Young-diagram inequalities for an SU(4) strip with two sites and two triangles per cell

For each n ∈ ℤ, the sites aₙ and bₙ have four states (colours), P swaps two sites, and

H = Σₙ [P(aₙ, bₙ) + P(bₙ, aₙ₊₂) + 2 P(aₙ, aₙ₊₁) + P(aₙ, aₙ₊₂)].

Bound the ground-state energy per cell, e, in exact rationals.

Bounds are rounded outwards (lower ones down, upper ones up), but values after ≈ are rounded to the nearest. The gap and percentages come from the printed bounds.

Averaged over n, let x = ⟨P(aₙ, bₙ) + P(bₙ, aₙ₊₂)⟩/2, y = ⟨P(aₙ, aₙ₊₁)⟩ and z = ⟨P(aₙ, aₙ₊₂)⟩, so that e = 2x + 2y + z. A block here is two groups of sites, with one coupling inside each and one between them. The sum P(A) of all swaps in a group equals Σ(column − row) over the boxes of its Young diagram, which has at most four rows and is written by row lengths. The swaps across are P(A; B) = P(A ∪ B) − P(A) − P(B), and α⊗β → γ gives the diagrams of A, B and A ∪ B. A block's lowest level, averaged over its images under the lattice's symmetries, is a linear inequality on the means, and a linear program combines these.

Single bonds give x ≥ −1, y ≥ −1 and z ≥ −1, so e ≥ −2 − 2 − 1 = −5. Such blocks of three or four gain nothing in x, y and z alone.

Blocks of five sites:
- P(b₁, a₂, b₃, a₄; a₃) is least for [211]⊗[1] → [2111], at −5 + 2 = −3, so x + y ≥ −3/2 (the last optimum had −2).
- P(a₁, b₁, a₂, a₅; a₃) is least for [211]⊗[1] → [2111], at −5 + 2 = −3, so x + y + 2z ≥ −3 (was −4).
Then e = (3/2)(x + y) + (1/2)(x + y + 2z) ≥ −9/4 − 3/2 = −15/4 = −3.75. An optimal point is x = −3/4, y = −3/4, z = −3/4.

Blocks of six sites:
- P(a₁, b₁, a₂, b₃, a₄; a₃) is least for [221]⊗[1] → [2211], at −5 + 2 = −3, tied with [311]⊗[1] → [3111], so 2x + 2y + z ≥ −3 (was −15/4).
Then e = (2x + 2y + z) ≥ −3. An optimal point is x = −3/5, y = −3/5, z = −3/5.

All two-group blocks of up to six among nine consecutive sites (ordered a₁, b₁, a₂, …), with 13 unknowns, stay at −3.

From above, take products of antisymmetrized blocks. A swap is −1 inside one, and between blocks its mean is the chance of equal colours. Periods of 1, 2, 3 and 4 cells were searched.
- Single sites, repeated every three cells: give colour 1 to a₁, b₃, colour 2 to b₁, a₂ and colour 3 to b₂, a₃. Then x = 0, y = 0 and z = 0, so e ≤ 0.
- Pairs, repeated every three cells: antisymmetrize a₁a₂ in colours {1, 2} and a₃b₃ in colours {3, 4}; give colour 3 to b₁, b₂. Then x = (4×0 − 1 + 1/2)/6 = −1/12, y = (−1 + 2×0)/3 = −1/3 and z = (2×0 + 1/2)/3 = 1/6, so e ≤ −2/3 ≈ −0.6667.
- Up to four sites, repeated every three cells: antisymmetrize a₁b₁a₂a₃ in a singlet; give colour 1 to b₂, b₃. Then x = (−2×1 + 4×1/4)/6 = −1/6, y = (−2×1 + 1/4)/3 = −7/12 and z = (−1 + 2×1/4)/3 = −1/6, so e ≤ −5/3 ≈ −1.6667.

Numerically, weighted clusters of 8 sites certify e ≥ −3.00001 (3 s), and a matrix-product state of bond dimension 32 certifies e ≤ −2.130 (8 s). The gap between the rational bounds −3 and −5/3 is 1.33, about 39% of the best upper bound's depth below the infinite-temperature energy of 1.25.

The matrix-product state has x = −0.388, y = −0.597 and z = −0.162 (uncertified).

With coupling J on the x and z bonds, e = 2Jx + 2y + Jz. Other blocks then matter too, and give y + z ≥ −3/2, 4y − z ≥ −3, x + 2y + 2z ≥ −3, 4x − z ≥ −3, 2x + y + 2z ≥ −3 and x + z ≥ −3/2.

J | optimal x, y, z | e ≥
0 to 1/8 | 0, −9/10, −3/5 | −9/5 − (3/5)J
1/8 to 1 | −3/7, −6/7, −3/7 | −12/7 − (9/7)J
1 to 10/3 | −6/7, −3/7, −3/7 | −6/7 − (15/7)J
10/3 to 8 | −9/10, 0, −3/5 | −(12/5)J